Bounds on the strength of the ¹A′ → ¹A″ line of HNCl⁺

HNCl⁺ lies in the yz plane, with z pointing from N to Cl and H on the +y side. It has N–H = 1.05 Å, N–Cl = 1.57 Å and ∠HNCl = 109°. Ĥ is the Coulomb Hamiltonian of 12 electrons (12 more are frozen) in 9 orbitals: 6a′² 7a′² 8a′² 9a′² 2a″² 10a′² of Hartree–Fock (RHF) in cc-pVDZ, and the 3 virtual combinations closest to the STO-3G space. Its rounded integrals define a finite-basis problem, not the continuum one. Energies are in mEh, with totals counted from E(RHF) = −514.064 Eh. The Fock levels are 6a′ −1650 (48% on N), 7a′ −1307 (49% on Cl), 8a′ −1025 (49% on N), 9a′ −923 (58% on N), 2a″ −852 (75% on Cl), 10a′ −759 (70% on Cl), 3a″ −275 (75% on N), 11a′ 18 (53% on Cl) and 12a′ 197 (62% on H). Percentages are uncertified weights of orbitals on atoms and, below, of vectors in excitations i → a of the RHF determinant (only the largest are listed). The active orbitals are then relaxed to minimize the mean energy of the two states below (CASSCF), and keep their names.

ψ₀ is the lowest of 1316 ¹A′ states and ψ₁ the lowest of 1204 ¹A″ states (in Cs), ω above it. Bound T = |⟨ψ₁|Σx|ψ₀⟩|, with the sum over electrons, in bohr, and this component's oscillator strength f = ⅔ωT² (ω in Eh), given sharp floors under the next level of each symmetry. The trial pairs φ₀, φ₁ start from the determinant with RHF's occupations and its best combination of single excitations (rank 0/1), and are improved by the Ritz method in their Krylov spaces. Bounds are rounded outwards. Widths are taken from the printed bounds; other table entries, intermediate steps and diagnostics use unrounded values.

As an exception, the bounds on f come from the printed ones on T and ω. The sines s₀ and s₁ and the margin e are rounded up, and the percentage after “at least” down.

ψ₁ is 89% 10a′ → 3a″. The second levels, rounded down and proved by untimed Cholesky factorizations, are β = 42 for ¹A′ (69% 10a′² → 3a″²) and 68 for ¹A″ (65% 9a′ → 3a″). Filling the highest eigenvalues of x in these orbitals, 0.93, 0.73, 0, 0, 0 and 0, with 12 electrons gives ‖Σx‖ ≤ 3.4.

A trial state with mean energy E and spread σ is within an angle tan θ ≤ σ/(β − E) of its target; call the resulting sines s₀ and s₁. Let t = |⟨φ₁|Σx|φ₀⟩|, and let Δ_j = √(‖Σx φ_j‖² − t²) be the size of whatever else the operator makes of φ_j. Splitting each ψ along and across its φ, Cauchy–Schwarz puts T within e = s₁Δ₀ + s₀Δ₁ + s₀s₁‖Σx‖ of t cos θ₀ cos θ₁.

At Krylov 16, tan θ₀ ≤ 2.621/(42 + 110.495) and tan θ₁ ≤ 8.669/(68 + 52.348), so s₀ = 0.0172 and s₁ = 0.0719. There t = 0.1192, Δ₀ = 1.07 (79% 7a′ → 3a″ and 8.1% 8a′ → 3a″) and Δ₁ = 0.804 (62% 7a′ 10a′ → 3a″² and 7.7% 6a′ 10a′ → 3a″²). So e = 0.0719×1.07 + 0.0172×0.804 + 0.0172×0.0719×3.4 ≈ 0.095, and T lies between 0.9973×0.1192 − e and 0.1192 + e, in [0.02, 0.22]. Temple's corrections σ²/(β − E) are 0.0451 and 0.624, which put ω in [57.52, 58.20] about E₁ − E₀ = 58.148.
trial pair | dimensions | ms | t | Δ₀ | Δ₁ | s₀ | s₁ | T | ω | f
rank 0/1 | 1/7 | 0.2 | 0.1793 | 1.09 | 0.826 | 0.997 | 1.00 | [0, 5.5] | [−18506, 4872] | ≤ 99
Krylov 2 | 2/2 | 4 | 0.1728 | 1.05 | 0.815 | 0.813 | 0.884 | [0, 4.3] | [−268, 308] | ≤ 3.8
Krylov 4 | 4/4 | 6 | 0.1560 | 1.03 | 0.809 | 0.462 | 0.564 | [0, 2.0] | [9, 101] | [0, 0.27]
Krylov 6 | 6/6 | 9 | 0.1388 | 1.05 | 0.809 | 0.326 | 0.450 | [0, 1.4] | [31, 79] | [0, 0.11]
Krylov 8 | 8/8 | 11 | 0.1300 | 1.06 | 0.809 | 0.205 | 0.350 | [0, 0.91] | [43, 67] | [0, 0.037]
Krylov 12 | 12/12 | 16 | 0.1240 | 1.07 | 0.806 | 0.0486 | 0.169 | [0, 0.38] | [54.9, 58.9] | [0, 0.0057]
Krylov 16 | 16/16 | 20 | 0.1192 | 1.07 | 0.804 | 0.0172 | 0.0719 | [0.02, 0.22] | [57.52, 58.20] | [0, 0.0019]
Krylov 24 | 24/24 | 30 | 0.1148 | 1.07 | 0.802 | 0.00218 | 0.00493 | [0.107, 0.122] | [58.096, 58.101] | [0.00044, 0.00058]

At Krylov 24, 75% of e comes from the upper state's angle alone; the upper state is 120 below its β, and the lower one 153. T's interval, of first order in the errors, is 13% of its middle wide, while ω's, of second order, is 0.0086%. This space has no diffuse or outer correlating orbitals, so the real line can lie far from the model's. The starting pair gives f = 0.00116, at least 100% too high.

Varying N–Cl, with new orbitals, Krylov 24 gives (omitting any geometry where the exact T or ω is too small, or ψ₁ is far from the starting φ₁):
N–Cl | upper state | s₀ | s₁ | T | ω
1.40 Å | 93% 10a′ → 3a″ | 0.000744 | 0.000560 | [0.1279, 0.1305] | [60.980, 60.981]
1.57 Å | 89% 10a′ → 3a″ | 0.00218 | 0.00493 | [0.107, 0.122] | [58.096, 58.101]
1.80 Å | 82% 10a′ → 3a″ | 0.00270 | 0.0306 | [0.034, 0.105] | [45.520, 45.606]

So T falls at each step from 1.40 Å to 1.80 Å. The energy ω falls at each step from 1.40 Å to 1.80 Å.